Free energy of the face-cubic ferromagnet on the trellis lattice

The infinite trellis lattice has sites A and B in each cell (x,y). The bonds are A–A(1,0), A–B, A–B(−1,0), A–B(0,−1), B–B(1,0) and their translates, where a bare letter means cell 0. Each site has a unit vector along one of the axes X, Y, Z or their opposites x, y, z, and cᵢⱼ is the scalar product of two of them. The Boltzmann weight has a factor 2^cᵢⱼ for each bond. Z sums these weights on a box of N sites with free boundaries. Bound p = lim (ln Z)/N, which is −βf per site.

Bounds are rounded outwards (lower ones down, upper ones up). Gaps and percentages come from the printed numbers.

Give the states X, Y, Z, x, y, z independent probabilities (4/77, 4/77, 1/231, 4/77, 4/77, 26/33) on every site. By Gibbs–Bogoliubov, p is at least any state's entropy plus its mean log weight, here 0.8259 + 1.5349 ln 2, so p ≥ 1.8898.

Order the sites by y, then x, then letter, and write the weight as a product of one factor W per site, which depends on that site and on a few earlier ones, its shield. Summing over the last site turns its W into a number R(shield), and so on backwards, so each site multiplies Z by between min R and max R. Moving a positive factor from some sites in one W to their translates in another leaves p unchanged, and can make R more even. Each site is numbered 0, and its shield 1, 2, … is the first k of its list, but always includes those before the semicolon, with which it interacts.
A: B(−1,0), A(−1,0), B(0,−1); B(1,−1), B(2,−1), B(3,−1)
B: A, B(−1,0); B(1,−1), B(2,−1), B(3,−1), B(−2,0)
Shield states are listed up to rotations and reflections of all the spins together.

With nothing moved, only the sites that interact with site 0 matter.
A: W = 2^(c₀₁ + c₀₂ + c₀₃), so R(XXX) = 8 + 4 + 1/8 = 97/8, R(XXY) = R(XYX) = R(XYY) = 4 + 2 + 2 + 1/4 + 1/2 = 35/4, R(XYZ) = 3×2 + 3×1/2 = 15/2, and otherwise R = 13/2.
B: W = 2^(c₀₁ + c₀₂), so R(XX) = 4 + 4 + 1/4 = 33/4, R(XY) = 2×2 + 2 + 2×1/2 = 7, R(Xx) = 6.
Hence 13/2 × 6 ≤ e^(2p) ≤ 97/8 × 33/4, and 1.831 ≤ p ≤ 2.303.

At k = 2, move factors from 1,2 of A to 0,1 of B and 1,2 of B to 0,1 of A.
A: W = 2^(c₀₁ + c₀₂ + c₀₃) · (16/17)^c₁₂ · (6/5)^c₀₁, so R(XXX) = 768/85 + 4×16/17 + 5/51 = 3289/255, R(XXY) = 2282/255, R(XXx) = 192/85 + 4×16/17 + 20/51 = 1636/255, R(XYX) = 1141/120, R(XYY) = 136/15, R(XYZ) = 469/60, R(XYx) = 98/15, R(XYy) = 409/60, R(XxX) = 6953/960, R(XxY) = 833/120, R(Xxx) = 799/120.
B: W = 2^(c₀₁ + c₀₂) · (17/16)^c₀₁ · (5/6)^c₁₂, so R(XX) = 85/24 + 4×5/6 + 10/51 = 2885/408, R(XY) = 17/8 + 2 + 2 + 8/17 + 1/2 = 965/136, R(Xx) = 51/40 + 4×6/5 + 96/85 = 4899/680.
Hence 1636/255 × 2885/408 ≤ e^(2p) ≤ 3289/255 × 4899/680, and 1.907 ≤ p ≤ 2.266.

At k = 3, move factors from 1,2 of A to 0,1 of B; 1,3 of A to 0,3 of B and 1,2 of B to 0,1 of A.
A: W = 2^(c₀₁ + c₀₂ + c₀₃) · (5/6)^(−c₀₁ + c₁₂ + c₁₃), so R(XXX) = 6.6667 + 4×0.6944 + 0.0723 ≈ 9.517, R(XXY) = R(XYX) = 7.924, R(XXx) = R(XYy) = R(XxX) = 2.400 + 4 + 0.417 = 6.817, R(XYY) = 9.067, R(XYZ) = 7.817, R(XYx) = R(XxY) = 7.840, R(Xxx) = 9.024.
B: W = 2^(c₀₁ + c₀₂) · (6/5)^(c₀₁ + c₀₃ − c₁₂), so R(XXX) = 4.8000 + 4×0.8333 + 0.1447 ≈ 8.278, R(XXY) = 7.535, R(XXx) = 3.3333 + 4×0.8333 + 0.2083 ≈ 6.875, R(XYX) = 7.727, R(XYY) = 7.633, R(XYZ) = 7.350, R(XYx) = 7.000, R(XYy) = 7.083, R(XxX) = 7.361, R(XxY) = 7.280, R(Xxx) = 7.200.
Hence, rounding outwards, 6.816 × 6.875 ≤ e^(2p) ≤ 9.517 × 8.279, and 1.923 ≤ p ≤ 2.184.

At k = 4, move factors from 2,3 of A to 0,4 of A; 1,2 of A to 0,1 of B; 1,3 of A to 0,3 of B; 1,4 of A to 0,4 of B; 1,2 of B to 0,1 of A and 1,3 of B to 0,4 of A.
A: W = 2^(c₀₁ + c₀₂ + c₀₃) · (10/9)^(c₀₄ − c₂₃) · (9/11)^(c₁₂ + c₁₃) · (18/19)^c₁₄ · (16/13)^c₀₁ · (15/14)^c₀₄. The 48 sums run from R(XYZy) = 2.462 + 1.680 + 2.000 + 0.406 + 0.595 + 0.500 = 7.643 to R(Xxxx) = 0.734 + 4×1.419 + 2.745 = 9.155.
B: W = 2^(c₀₁ + c₀₂) · (11/9)^(c₀₁ + c₀₃) · (19/18)^c₀₄ · (13/16)^c₁₂ · (14/15)^c₁₃. The 48 sums run from R(XYyx) = 2.316 + 1.636 + 2 + 0.432 + 0.611 = 6.995 to R(XXXX) = 4.78301 + 4×0.75833 + 0.12023 ≈ 7.937.
Hence, rounding outwards, 7.643 × 6.995 ≤ e^(2p) ≤ 9.156 × 7.937, and 1.989 ≤ p ≤ 2.143.

Next, arbitrary moved factors are optimized for each side separately, the lower one by a local search. The upper bound is then the Markov entropy decomposition, which replaces the entropy per site by that of a site given its shield. Gaps are relative to Δ = p − 1.7918, the gain over uniformly random states, which is 0.258 at the midpoint of the best bounds.
k | shield states | p ≥ | p ≤ | gap/Δ | time
2 | 14 | 1.955 | 2.170 | 83% | 0.3 s
3 | 22 | 1.968 | 2.152 | 71% | 0.4 s
4 | 96 | 2.012 | 2.089 | 30% | 0.5 s
5 | 472 | 2.032 | 2.068 | 14% | 7 s
6 | 2,496 | 2.038 | 2.062 | 9.3% | 40 s

Adding B(1,−1) for A and B(2,−1) for B at k = 4 divides the gap by 2.4, while adding B(1,−1) for B at k = 3 removes 14% of it. The Bethe approximation, 1.9919, lies 18% of Δ below the best lower bound. At k = 5, the upper bound is 2.303 with nothing moved, no better with one-site factors, 2.073 with pairs, 2.070 with triples and 2.068 with four-site factors, as with all factors.

The local distribution that attains the k = 6 upper bound has, uncertified, ⟨cᵢⱼ⟩ = 0.398, against 0.614 in the product state. With the weight 2^(cᵢⱼ) changed to w^(cᵢⱼ), w = 8/5 gives p ≤ 1.901 and w = 5/2 gives p ≤ 2.381. As p is convex in ln w, with slope (5/2)⟨cᵢⱼ⟩, chords to p ≥ 2.038 prove 0.24 ≤ ⟨cᵢⱼ⟩ ≤ 0.62, averaged over bonds. For the entropy s = p − (5/2)⟨cᵢⱼ⟩ ln(2) that means 0.96 ≤ s ≤ 1.65, out of ln 6 = 1.792.